Combining N-representability conditions on a budget: 11 electrons in 8 orbitals of the radical CN=N[O] with its N3–O bond stretched to 2.40 Å

The radical CH₃N₂O (SMILES CN=N[O], with its heavy atoms numbered from the left), with its N3–O bond stretched from 1.20 to 2.40 Å. Its heavy atoms lie in the xy plane. Bond lengths in Å: N2–N3 1.22. We keep 11 electrons in 8 localized ROHF/cc-pVDZ orbitals of the doublet, and freeze the other 20. Filled in the mean field: 1 = s(O), 2 = sp(N3), 3 = σ(N3–O), 4 = πz(N2–N3), 5 = pz(O). Half filled: 6 = p(O). Empty: 7 = πz*(N2–N3), 8 = σ*(N2–N3–O).

H = Σ h_pq E_pq + ½ Σ (pq|rs)(E_pq E_rs − δ_qr E_ps), where E_pq = a_p†a_q + b_p†b_q, and a and b annihilate up and down electrons. Our bounds are for this finite model, defined by these rounded integrals, with h_pq = h_qp, (pq|rs) = (qp|rs) = (rs|pq) and all others zero. Repulsion integrals under 6 were replaced by their mean field. All energies are in millihartree.
h11 = −5792, h22 = −4356, h33 = −4730, h44 = −3529, h55 = −5104, h66 = −5168, h77 = −3247, h88 = −4177, h12 = −8, h13 = −156, h16 = 24, h18 = −96, h23 = −116, h26 = 14, h28 = 180, h36 = 15, h38 = −558, h45 = −8, h47 = 549, h57 = −66, h68 = 23
(11|11) = 795, (11|22) = 229, (11|33) = 570, (11|44) = 180, (11|55) = 755, (11|66) = 767, (11|77) = 183, (11|88) = 369, (22|22) = 790, (22|33) = 361, (22|44) = 480, (22|55) = 230, (22|66) = 232, (22|77) = 515, (22|88) = 525, (33|33) = 516, (33|44) = 277, (33|55) = 537, (33|66) = 545, (33|77) = 283, (33|88) = 422, (44|44) = 548, (44|55) = 182, (44|66) = 182, (44|77) = 552, (44|88) = 428, (55|55) = 776, (55|66) = 710, (55|77) = 185, (55|88) = 354, (66|66) = 803, (66|77) = 185, (66|88) = 358, (77|77) = 583, (77|88) = 446, (88|88) = 508
(13|13) = 98, (15|15) = 153, (16|16) = 155, (18|18) = 44, (23|23) = 31, (24|24) = 45, (27|27) = 66, (28|28) = 71, (35|35) = 26, (36|36) = 26, (38|38) = 180, (47|47) = 175, (48|48) = 13, (56|56) = 39, (58|58) = 12, (68|68) = 12, (78|78) = 17
(11|13) = −17, (11|18) = −12, (11|23) = 6, (11|26) = −8, (11|28) = −27, (11|38) = 231, (11|47) = −28, (11|57) = 22, (11|68) = −6, (22|12) = −8, (22|13) = 25, (22|16) = −12, (22|18) = 22, (22|26) = 11, (22|28) = 7, (22|36) = −8, (22|38) = −170, (22|47) = −173, (22|57) = −8, (33|13) = 27, (33|18) = 18, (33|23) = 14, (33|28) = −28, (33|38) = 103, (33|47) = −57, (33|57) = 10, (44|13) = 16, (44|18) = 15, (44|26) = 7, (44|38) = −128, (44|57) = −11, (55|23) = 8, (55|26) = −7, (55|28) = −26, (55|38) = 208, (55|47) = −28, (55|57) = 23, (55|68) = −6, (66|23) = 7, (66|26) = −9, (66|28) = −25, (66|38) = 213, (66|47) = −28, (66|57) = 20, (66|68) = −6, (77|13) = 16, (77|18) = 16, (77|26) = 8, (77|38) = −134, (77|57) = −11, (88|13) = 20, (88|18) = 18, (88|23) = 10, (88|28) = −20, (88|38) = −65, (88|47) = −75
(13|18) = 65, (13|23) = 6, (15|17) = 6, (15|35) = 8, (16|36) = 8, (16|68) = 6, (23|28) = −46, (24|27) = −53, (26|38) = −7, (34|48) = −7, (34|78) = 7, (35|58) = 17, (36|68) = 17, (37|48) = 6, (37|78) = −9, (38|47) = 39, (38|57) = 12, (48|78) = −8

What is the best lower bound on the energy E of the lowest doublet that we can find, if the conditions that we add to P, Q and G may cost 8000 in all? The variational 2-RDM (two-electron reduced density matrix) lower bound, or bootstrap, is a semidefinite program. Its unknowns are the one- and two-body moments (expectation values), and it minimizes ⟨H⟩ under conditions that the true state meets. The moments that it finds, the minimizer, need not be those of any state. They can be taken real, and averaged over spin rotations and the changes of orbitals' signs that leave H unchanged. For an open shell, averaging over rotations makes the program smaller but the bound weaker. We start with the sum rules ⟨N⟩ = 11, ⟨E_pq N⟩ = 11⟨E_pq⟩ and ⟨S²⟩ = ¾, and with ⟨O†O⟩ ≥ 0 for every O that removes two electrons (the P condition), adds two (Q) or moves one (G).

For orbital 1, say, α1 = a1†a1, β1 = b1†b1, α1′ = 1 − α1, n1 = E11, m1 = 2 − n1, q1 = n1 − 1, S1 is its spin, and z1, s1 and d1 project on zero, single and double occupation. A configuration lists the number of electrons in each orbital. The upper bound comes from a trial state, here the lowest doublet eigenvector, at −29748.863. Its main configurations, with their weights rounded down, are 22222100 68.4%, 22122101 12.8%, 22022102 12.7%, 22202120 3.1%, 22002122 0.59%, 22102121 0.56%. Numbers are computed in floating point unless they are called proved. Proved bounds are rounded outwards. Unproved energies and gains can be off by 1 in their last digit, as we round them so that they add up. Working uses the printed numbers, an expectation value given without working uses the unrounded moments, and a 0 may be a small number rounded.

P, Q and G give −29767.407, which leaves a gap of 18.544. We show a few of the moments, rounded, in units of 10⁻⁴. We mostly pick ones that differ a lot from the trial state's, or that a test below depends on.
moment | meaning | trial state | minimizer
q6 | excess electrons in p(O) | 4 | 995
s6 | p(O) singly occupied | 9996 | 9003
z4 | πz(N2–N3) empty | 435 | 502
m3m4 | holes in σ(N3–O) times holes in πz(N2–N3) | 407 | 1343
m4n7 | holes in πz(N2–N3) times electrons in πz*(N2–N3) | 1796 | 2009
S3·S4 | spin correlation of σ(N3–O) and πz(N2–N3) | −32 | −74
E83² | a pair from σ(N3–O) to σ*(N2–N3–O) | −6203 | −6822
Against the trial state, the minimizer changes the terms of H that move no electrons by −0.17. Among the others, it saves most on moving a pair from σ(N3–O) to σ*(N2–N3–O) (−11.15), then two electrons from σ(N3–O) and pz(O) to πz*(N2–N3) and σ*(N2–N3–O) (−3.80), then a pair from sp(N3) to σ*(N2–N3–O) (−3.53).

Erdahl's T1 condition is ⟨O†O + OO†⟩ ≥ 0 for any sum O of products of three annihilators. The three-body terms cancel. T2 is like T1, but for products of a creator followed by two annihilators. The negative eigenvalues of the whole T1 matrix, over spin orbitals, add up to −4355 in those units, with most weight on products of the orbitals 478 (47%), 368 (11%), 467 (7%) and 338 (4%). Those of T2 add up to −23398, led by 3†47 (11%), 8†38 (6%), 3†38 (5%) and 3†48 (4%).

To find the numbered tests, we scan thousands of simple inequalities at the minimizer, and pick a few that it breaks, favouring short ones with a large estimated gain.

(1) An odd number of electrons in σ(N3–O), πz(N2–N3) and πz*(N2–N3) leaves a net spin. With Y = m3 − m4 + n7 − 1 and T = S3 + S4 − S7, Y + 2Tz is odd, so its square is at least 1, and averaging over rotations gives 3Y² + 4T² ≥ 3.
⟨Y²⟩ = ⟨1 − m3 + 3 m4 − n7 + 2 z3 + 2 z4 + 2 d7 − 2 m3m4 + 2 m3n7 − 2 m4n7⟩ = 10000 − 3932 + 3(1041) − 1138 + 2(1592) + 2(502) + 2(551) − 2(1343) + 2(418) − 2(2009) = 7475
⟨T²⟩ = ⟨¾ s3 + ¾ s4 + ¾ s7 + 2 S3·S4 − 2 S3·S7 − 2 S4·S7⟩ = ¾(747) + ¾(38) + ¾(37) + 2(−74) − 2(−28) − 2(3) = 518.5
⟨3Y² + 4T² − 3⟩ = 3(7475) + 4(518.5) − 30000 = −5501, which is impossible. The trial state gives 255.

(2) This tests the spins and occupations of σ(N3–O), πz(N2–N3) and πz*(N2–N3) with the T2 operators u = a3†a4a7 and v = b3†b4a7, writing (u,v) for ⟨u†v + vu†⟩.
(u,u) = ⟨α3′α4α7 + α3α4′α7′⟩ = ⟨½ m4 − ¼ m3m4 + ¼ m3n7 − ¼ m4n7 − ⅓ S3·S4 − ⅓ S3·S7 + ⅓ S4·S7⟩ = ½(1041) − ¼(1343) + ¼(418) − ¼(2009) − ⅓(−74) − ⅓(−28) + ⅓(3) = −178, which is already impossible
(v,v) = ⟨β3′β4α7 + β3β4′α7′⟩ = ⟨½ m4 − ¼ m3m4 + ¼ m3n7 − ¼ m4n7 − ⅓ S3·S4 + ⅓ S3·S7 − ⅓ S4·S7⟩ = ½(1041) − ¼(1343) + ¼(418) − ¼(2009) − ⅓(−74) + ⅓(−28) − ⅓(3) ≈ −199, which is already impossible
(u,v) = ⟨a3†b4†b3a4⟩ = ⟨−⅔ S3·S4⟩ = −⅔(−74) ≈ 49
For O = u − v, (O,O) = −178 + (−199) − 2(49) = −475, which is impossible. The trial state gives 18.2.

(3) An odd number of electrons in σ(N3–O), πz(N2–N3) and πz*(N2–N3) leaves a net spin. With Y = m3 − m4 + n7 − 1 and T = S3 + S4 + S7, Y + 2Tz is odd, so 3Y² + 4T² ≥ 3.
⟨Y²⟩ = ⟨1 − m3 + 3 m4 − n7 + 2 z3 + 2 z4 + 2 d7 − 2 m3m4 + 2 m3n7 − 2 m4n7⟩ = 10000 − 3932 + 3(1041) − 1138 + 2(1592) + 2(502) + 2(551) − 2(1343) + 2(418) − 2(2009) = 7475
⟨T²⟩ = ⟨¾ s3 + ¾ s4 + ¾ s7 + 2 S3·S4 + 2 S3·S7 + 2 S4·S7⟩ = ¾(747) + ¾(38) + ¾(37) + 2(−74) + 2(−28) + 2(3) = 418.5
⟨3Y² + 4T² − 3⟩ = 3(7475) + 4(418.5) − 30000 = −5901, which is impossible. The trial state gives 182.

(4) The spin of σ(N3–O) can couple to πz(N2–N3) only while that holds one electron, and S3·S4 is −¾ in a singlet and ¼ in a triplet. So S3·S4 ≥ −¾ s4.
⟨¾ s4 + S3·S4⟩ = ¾(38) + (−74) = −45.5, which is impossible. The trial state gives 9.

T2′ extends T2 by letting each of its two squares add its own single annihilators, on any of the same orbitals, to O. Braces limit O to some orbitals. Three sets in braces give the orbitals for each of O's three factors. Doublet or quartet limits O to that spin. We can ask that a few orbitals have a positive reduced density matrix, with only the electron numbers and spins that the other orbitals can complete. Its higher moments are new unknowns, shared with any other condition on those orbitals.
A condition's cost is its number of Lagrange multipliers: one for an equation or inequality, and r(r + 1)/2 for each spin block with r rows, which makes 6304 for P, Q and G. Its least eigenvalue is that of its matrix at the current minimizer, in the moments' units, with a row for each distinct product of operators. Its gain is the rise in the bound when we add it and solve again. A density matrix has a row for each allowed state. Higher moments are chosen to make the least eigenvalue as large as possible, even where kept conditions share them.
These are the candidates, each tried on its own. Some come from the tests. The others are of types drawn at random, with any orbitals picked from many choices for a large estimated gain, at this minimizer or at the one with another candidate added.
condition | cost | least eigenvalue | gain
(a) density matrix of {3,4} | 15 | −7.6 | 0.067
(b) T2 on {3,4,7} | 423 | −297 | 3.212
(c) density matrix of {3,4,7,8} | 847 | −8.0 | 5.988
(d) T2′ on {3,4,8}†{4,7}{3,5,7,8} | 1771 | −278 | 4.236
(e) T1 on {3,8}{2,3,4,7}{2,4,5,6,7,8} | 2229 | −327 | 7.492
(f) quartet T2 on {2,3,4,5,7}†{2,4,6,7,8}{3,4,6,7,8} | 2850 | −309 | 3.717
(g) T2′ on {3,4,7,8} | 2928 | −317 | 4.433
(h) quartet T2 on {2,3,5,6,7,8} | 4095 | −227 | 1.574

Do the gains add? We try some pairs.
conditions | cost | sum of their gains | gain together
(a) and (e) | 2244 | 7.559 | 7.492
(a) and (f) | 2865 | 3.784 | 3.831
(b) and (d) | 2194 | 7.448 | 4.419
(b) and (e) | 2652 | 10.704 | 7.702
(b) and (f) | 3273 | 6.929 | 4.736
(c) and (e) | 3076 | 13.480 | 9.107
(c) and (f) | 3697 | 9.705 | 7.389
(c) and (g) | 3775 | 10.421 | 5.988
(d) and (f) | 4621 | 7.953 | 5.838
(d) and (g) | 4699 | 8.669 | 4.866
(d) and (h) | 5866 | 5.810 | 5.911
(g) and (h) | 7023 | 6.007 | 6.243
Of these pairs, (c) and (g) overlap most, by 4.433. (g) and (h) help each other most, by 0.236.

These are all the combinations that fit the budget and leave no room for another candidate.
conditions | cost | sum of their gains | gain together
(a), (b), (c), (d) and (e) | 5285 | 20.995 | 9.108
(a), (b), (c), (d) and (f) | 5906 | 17.220 | 7.463
(a), (b), (c), (d) and (g) | 5984 | 17.936 | 6.313
(a), (b), (c), (d) and (h) | 7151 | 15.077 | 8.532
(a), (b), (c), (e) and (f) | 6364 | 20.476 | 9.896
(a), (b), (c), (e) and (g) | 6442 | 21.192 | 9.107
(a), (b), (c), (e) and (h) | 7609 | 18.333 | 11.040
(a), (b), (c), (f) and (g) | 7063 | 17.417 | 7.389
(a), (b), (d), (e) and (f) | 7288 | 18.724 | 8.669
(a), (b), (d), (e) and (g) | 7366 | 19.440 | 8.085
(a), (b), (d), (f) and (g) | 7987 | 15.665 | 6.028
(a), (b), (f) and (h) | 7383 | 8.570 | 5.455
(a), (b), (g) and (h) | 7461 | 9.286 | 6.243
(a), (c), (d), (e) and (f) | 7712 | 21.500 | 9.907
(a), (c), (d), (e) and (g) | 7790 | 22.216 | 9.108
(a), (c), (f) and (h) | 7807 | 11.346 | 8.772
(a), (c), (g) and (h) | 7885 | 12.062 | 8.448
We keep (a), (b), (c), (e) and (h). Adding up the separate gains would have chosen (a), (c), (d), (e) and (g), and lost 1.932.

The gap is now 7.504. What is still wrong with the minimizer?
moment | meaning | trial state | minimizer
q6 | excess electrons in p(O) | 4 | 1413
s6 | p(O) singly occupied | 9996 | 8580
S4·S5 | spin correlation of πz(N2–N3) and pz(O) | 0 | −191
S4·S6 | spin correlation of πz(N2–N3) and p(O) | −14 | −244
E83 | an electron from σ(N3–O) to σ*(N2–N3–O) | −1498 | −1278
Against the trial state, the minimizer changes the terms of H that move no electrons by +8.42. Among the others, it saves most on moving an electron from σ(N3–O) to σ*(N2–N3–O) (−4.65), then a pair from sp(N3) to πz*(N2–N3) (−3.13), then a pair from sp(N3) to σ*(N2–N3–O) (−2.61).

The negative eigenvalues of T1 add up to −1100, led by 467 (19%), 368 (16%), 478 (12%) and 457 (7%). Those of T2 add up to −7310, led by 4†46 (6%), 4†45 (5%), 5†47 (5%) and 8†68 (4%).

(5) The spin of πz(N2–N3) can't pair fully with σ(N3–O), pz(O) and p(O) at once. They have spin j ≤ 3/2, and its product with a spin ½ is at least −(j + 1)/2. So S4·(S3 + S5 + S6) ≥ −(5/4) s4.
⟨(5/4) s4 + S3·S4 + S4·S5 + S4·S6⟩ = (5/4)(174) + (−73) + (−191) + (−244) = −290.5, which is impossible. The trial state gives 22.9.

(6) W = 3 S4·S5 + 2 S4·S6 vanishes unless πz(N2–N3) has an unpaired electron. If only orbital 5 has one too, W ≥ −9/4, and if only 6 has, W ≥ −3/2. If both have, W is 5/4 in the quartet and −5/4 ± ½√7 in the doublets. So, rounding down, W ≥ −(21/8) s4.
⟨(21/8) s4 + 3 S4·S5 + 2 S4·S6⟩ = (21/8)(174) + 3(−191) + 2(−244) ≈ −604, which is impossible. The trial state gives 117.

Leaving out each addition in turn would lose 0.000, 0.000, 1.288, 2.592 and 1.933. So T2 on {3,4,7}, for one, could now be dropped. For comparison, P, Q and G would leave 9.233 with all of T1 at a cost of 15792, or 3.681 with all of T2′ at a cost of 164856.

For the member of the multiplet with Sz = S, which S₊ annihilates, instead of the average over rotations, P, Q and G alone would cost 18200 and leave an energy gap of 11.458.

For the conditions that we kept, the Lagrange multipliers write H as a constant plus terms with nonnegative expectation values (a sum-of-squares certificate, too long to print). Rounding them and the trial state, checking in exact arithmetic and rounding the result outwards proves −29756.368 ≤ E ≤ −29748.863.
Evaluating the certificate in the trial state shows where the remaining gap is, rounded so as to add up: 0.264 in P, 2.225 in Q, 2.511 in G, 0.589 in the density matrix of {3,4,7,8}, 0.825 in T1 on {3,8}{2,3,4,7}{2,4,5,6,7,8} and 1.090 in quartet T2 on {2,3,5,6,7,8}. The other conditions have under 0.001 each.